Free energy of the lattice gas with at most two particles to a bond on the honeycomb lattice

The infinite honeycomb lattice has sites A and B in each cell (x,y). The bonds are A–B, A–B(−1,0), A–B(0,−1) and their translates, where a bare letter means cell 0. Each site holds n = 0 to 2 particles, and cᵢⱼ is 1 if nᵢ + nⱼ > 2 and otherwise 0. The Boltzmann weight has a factor (1 − cᵢⱼ) for each bond and (3/2)^nᵢ for each site. Z sums these weights on a box of N sites with free boundaries. Bound p = lim (ln Z)/N, which is −βf per site.

Bounds are rounded outwards (lower ones down, upper ones up). Gaps and percentages come from the printed numbers.

Give the states 0, 1, 2 independent probabilities (2/5, 3/5, 0) on every site, which breaks no exclusion. By Gibbs–Bogoliubov, p is at least any state's entropy plus its mean log weight, here 0.6730 + (3/5) ln(3/2), so p ≥ 0.9162.

Order the sites by y, then x, then letter, and write the weight as a product of one factor W per site, which depends on that site and on a few earlier ones, its shield. Summing over the last site turns its W into a number R(shield), and so on backwards, so each site multiplies Z by between min R and max R. Moving a positive factor from some sites in one W to their translates in another leaves p unchanged, and can make R more even. Each site is numbered 0, and its shield 1, 2, … is the first k of its list, but always includes those before the semicolon, with which it interacts.
A: B(−1,0), B(0,−1); B(1,−1), B(2,−1), B(3,−1), B(−2,0), B(4,−1)
B: A; B(1,−1), B(−1,0), B(2,−1), B(3,−1), B(−2,0), B(4,−1)
States that break an exclusion within the shield cannot occur, and are left out.

With nothing moved, only the sites that interact with site 0 matter.
A: W = (1 − c₀₁)(1 − c₀₂) · (3/2)^n₀, so R(00) = 1 + 3/2 + 9/4 = 19/4, R(01) = R(10) = R(11) = 1 + 3/2 = 5/2, and otherwise R = 1.
B: W = (1 − c₀₁) · (3/2)^n₀, so R(0) = 1 + 3/2 + 9/4 = 19/4, R(1) = 1 + 3/2 = 5/2, R(2) = 1.
Hence 1 × 1 ≤ e^(2p) ≤ 19/4 × 19/4, and 0.000 ≤ p ≤ 1.559.

At k = 1, move factors from 2 of A to 0 of B; 1 of A to 0 of B and 1 of B to 0 of A.
A: W = (1 − c₀₁)(1 − c₀₂) · (3/2)^n₀ · (7/9)^(n₂ − n₂²) · (8/7)^(n₁²) · (3/4)^(n₀²), so R(00) = 1 + 1.125 + 0.712 = 2.837, R(01) = 2.125, R(02) = 1.653, R(10) = R(11) = 2.429, R(12) = 1.889, R(20) = R(21) = 1.706, R(22) = 2.820.
B: W = (1 − c₀₁) · (3/2)^n₀ · (9/7)^(n₀ − n₀²) · (7/8)^(n₀²) · (4/3)^(n₁²), so R(0) = 1 + 1.3125 + 0.7979 ≈ 3.110, R(1) = 1.333 + 1.750 = 3.083, R(2) = 3.160.
Hence, rounding outwards, 1.653 × 3.083 ≤ e^(2p) ≤ 2.837 × 3.161, and 0.814 ≤ p ≤ 1.097.

At k = 2, move factors from 2 of B to 0 of B; 1 of A to 0 of B; 2 of A to 0 of B; 1 of B to 0 of A and 1,2 of A to 0,2 of B.
A: W = (1 − c₀₁)(1 − c₀₂) · (3/2)^n₀ · (14/11)^(n₁² + n₂²) · (17/22)^(n₀²) · (35/47)^(n₁n₂) · (17/12)^c₁₂, so R(00) = 1 + 1.159 + 0.802 = 2.961, R(01) = R(10) = 1.273 + 1.475 = 2.748, R(02) = R(20) = 2.624, R(11) = 1.206 + 1.398 = 2.604, R(12) = R(21) = 2.624, R(22) = 2.999.
B: W = (1 − c₀₁) · (3/2)^n₀ · (13/12)^(n₀ − n₂) · (11/14)^(2n₀²) · (22/17)^(n₁²) · (47/35)^(n₀n₂) · (12/17)^c₀₂, so R(00) = 1 + 1.003 + 0.384 = 2.387, R(01) = 2.617, R(02) = 2.690, R(10) = 2.592, R(11) = 2.804, R(12) = 2.511, R(20) = 2.805, R(21) = 2.589, R(22) = 2.390.
Hence, rounding outwards, 2.604 × 2.386 ≤ e^(2p) ≤ 3.000 × 2.805, and 0.913 ≤ p ≤ 1.066.

Next, arbitrary moved factors are optimized for each side separately, the lower one by a local search. The upper bound is then the Markov entropy decomposition, which replaces the entropy per site by that of a site given its shield. Gaps are relative to Δ ≈ 0.983, the midpoint of the best bounds.
k | shield states | p ≥ | p ≤ | gap/Δ | time
1 | 12 | 0.949 | 1.056 | 11% | 0.1 s
2 | 18 | 0.974 | 0.993 | 1.9% | 0.1 s
3 | 45 | 0.978 | 0.991 | 1.3% | 0.2 s
4 | 135 | 0.9823 | 0.9838 | 0.15% | 0.2 s
5 | 405 | 0.9825 | 0.9837 | 0.12% | 0.3 s
6 | 1,215 | 0.98288 | 0.98307 | 0.019% | 2 s
7 | 3,645 | 0.98291 | 0.98305 | 0.014% | 26 s

Adding B(2,−1) for A and B(2,−1) for B at k = 4 divides the gap by 8.7, while adding B(3,−1) for A and B(3,−1) for B at k = 5 removes 20% of it. The Bethe approximation, 0.98229, lies 0.063% of Δ below the best lower bound. At k = 5, the upper bound is 1.559 with nothing moved, 1.0559 with one-site factors, 0.9870 with pairs and 0.9837 with triples, as with all factors.

The local distribution that attains the k = 7 upper bound has, uncertified, ⟨nᵢ⟩ = 0.592, against 0.600 in the product state. With the weight (3/2)^(nᵢ) changed to w^(nᵢ), w = 25/17 gives p ≤ 0.97137 and w = 153/100 gives p ≤ 0.99480. As p is convex in ln w, with slope ⟨nᵢ⟩, chords to p ≥ 0.98291 prove 0.582 ≤ ⟨nᵢ⟩ ≤ 0.601, averaged over sites. For the entropy s = p − ⟨nᵢ⟩ ln(3/2) that means 0.7392 ≤ s ≤ 0.7471, out of ln 3 = 1.099.